Free energy of the spin-1 Ising antiferromagnet in a field on the triangular lattice

The infinite triangular lattice has a site at each integer (x,y). Bonds join sites that differ by (1,0), (0,1) or (1,−1). Each site has a spin σ = +1, 0 or −1. The Boltzmann weight has a factor (3/4)^(σᵢσⱼ) for each bond and 4^σᵢ for each site. Z sums these weights on a box of N sites with free boundaries. Bound p = lim (ln Z)/N, which is −βf per site.

Bounds are rounded outwards (lower ones down, upper ones up). Gaps and percentages come from the printed numbers, unless stated otherwise.

Give the states +, 0, − independent probabilities (23/41, 12/41, 6/41) on every site. By Gibbs–Bogoliubov, p is at least any state's entropy plus its mean log weight, here 0.9651 + 0.5158 ln(3/4) + (17/41) ln 4, so p ≥ 1.3915.

Order the sites by y, then x, and write the weight as a product of one factor W per site, which depends on that site and on a few earlier ones, its shield. Summing over the last site turns its W into a number R(shield), and so on backwards, so each site multiplies Z by between min R and max R. Moving a positive factor from some sites in one W to their translates in another leaves p unchanged, and can make R more even. Site 0 is the origin, and its shield is the first k of 1, 2, … = (−1,0), (1,−1), (0,−1), (2,−1), (3,−1), (−2,0), (4,−1), (−3,0).

With nothing moved, only the sites that interact with site 0 matter.
W = (3/4)^(σ₀σ₁ + σ₀σ₂ + σ₀σ₃) · 4^σ₀. The 27 sums run from R(+++) = 1.6875 + 1 + 0.5926 ≈ 3.280 to R(−−−) = 9.48 + 1 + 0.11 = 10.59.
Hence, rounding outwards, 3.280 ≤ e^p ≤ 10.59, and 1.187 ≤ p ≤ 2.360.

At k = 3, move factors from 1,3 to 0,2; 2,3 to 0,1; 1 to 0; 2 to 0 and 3 to 0.
W = (3/4)^(σ₀σ₁ + σ₀σ₂ + σ₀σ₃) · 4^σ₀ · (30/29)^(σ₀σ₁ + σ₀σ₂ − σ₁σ₃ − σ₂σ₃) · (7/8)^(2σ₀ − σ₁ − σ₂) · (19/22)^(σ₀ − σ₃). The 27 sums run from R(+−0) = 2.645 + 1 + 0.378 = 4.023 to R(−−+) = 3.126 + 0.949 + 0.288 = 4.363.
Hence, rounding outwards, 4.022 ≤ e^p ≤ 4.363, and 1.391 ≤ p ≤ 1.474.

Next, arbitrary moved factors are optimized for each side separately, the lower one by a local search. The upper bound is then the Markov entropy decomposition, which replaces the entropy per site by that of a site given its shield. Gaps are relative to Δ = p − 1.0986, the gain over uniformly random states, which is 0.324 at the midpoint of the best bounds.
k | shield states | p ≥ | p ≤ | gap/Δ | time
3 | 27 | 1.410 | 1.441 | 9.6% | 0.1 s
4 | 81 | 1.4192 | 1.4253 | 1.9% | 0.1 s
5 | 243 | 1.4198 | 1.4244 | 1.4% | 0.3 s
6 | 729 | 1.42203 | 1.42270 | 0.21% | 0.6 s
7 | 2,187 | 1.42212 | 1.42264 | 0.16% | 3 s
8 | 6,561 | 1.422327 | 1.422386 | 0.018% | 39 s

Adding (−3,0) at k = 8 divides the gap by 8.8, while adding (4,−1) at k = 7 removes 22% of it. The Bethe approximation, 1.4284, lies 1.9% of Δ above the best upper bound. At k = 5, the upper bound is 2.360 with nothing moved, 1.4995 with one-site factors, 1.4256 with pairs and 1.4244 with triples, as with all factors. Leaving one site that doesn't interact with site 0 out of the k = 5 shield raises the unrounded upper bound by these shares of Δ: (2,−1) 5.0%, (3,−1) 0.28%.

The local distribution that attains the k = 8 upper bound has, uncertified, ⟨σᵢσⱼ⟩ = 0.090 and ⟨σᵢ⟩ = 0.397, against 0.172 and 0.415 in the product state. With the weight 4^(σᵢ) changed to w^(σᵢ), w = 400/101 gives p ≤ 1.418445 and w = 101/25 gives p ≤ 1.426353. As p is convex in ln w, with slope ⟨σᵢ⟩, chords to p ≥ 1.422327 prove 0.390 ≤ ⟨σᵢ⟩ ≤ 0.405, averaged over sites.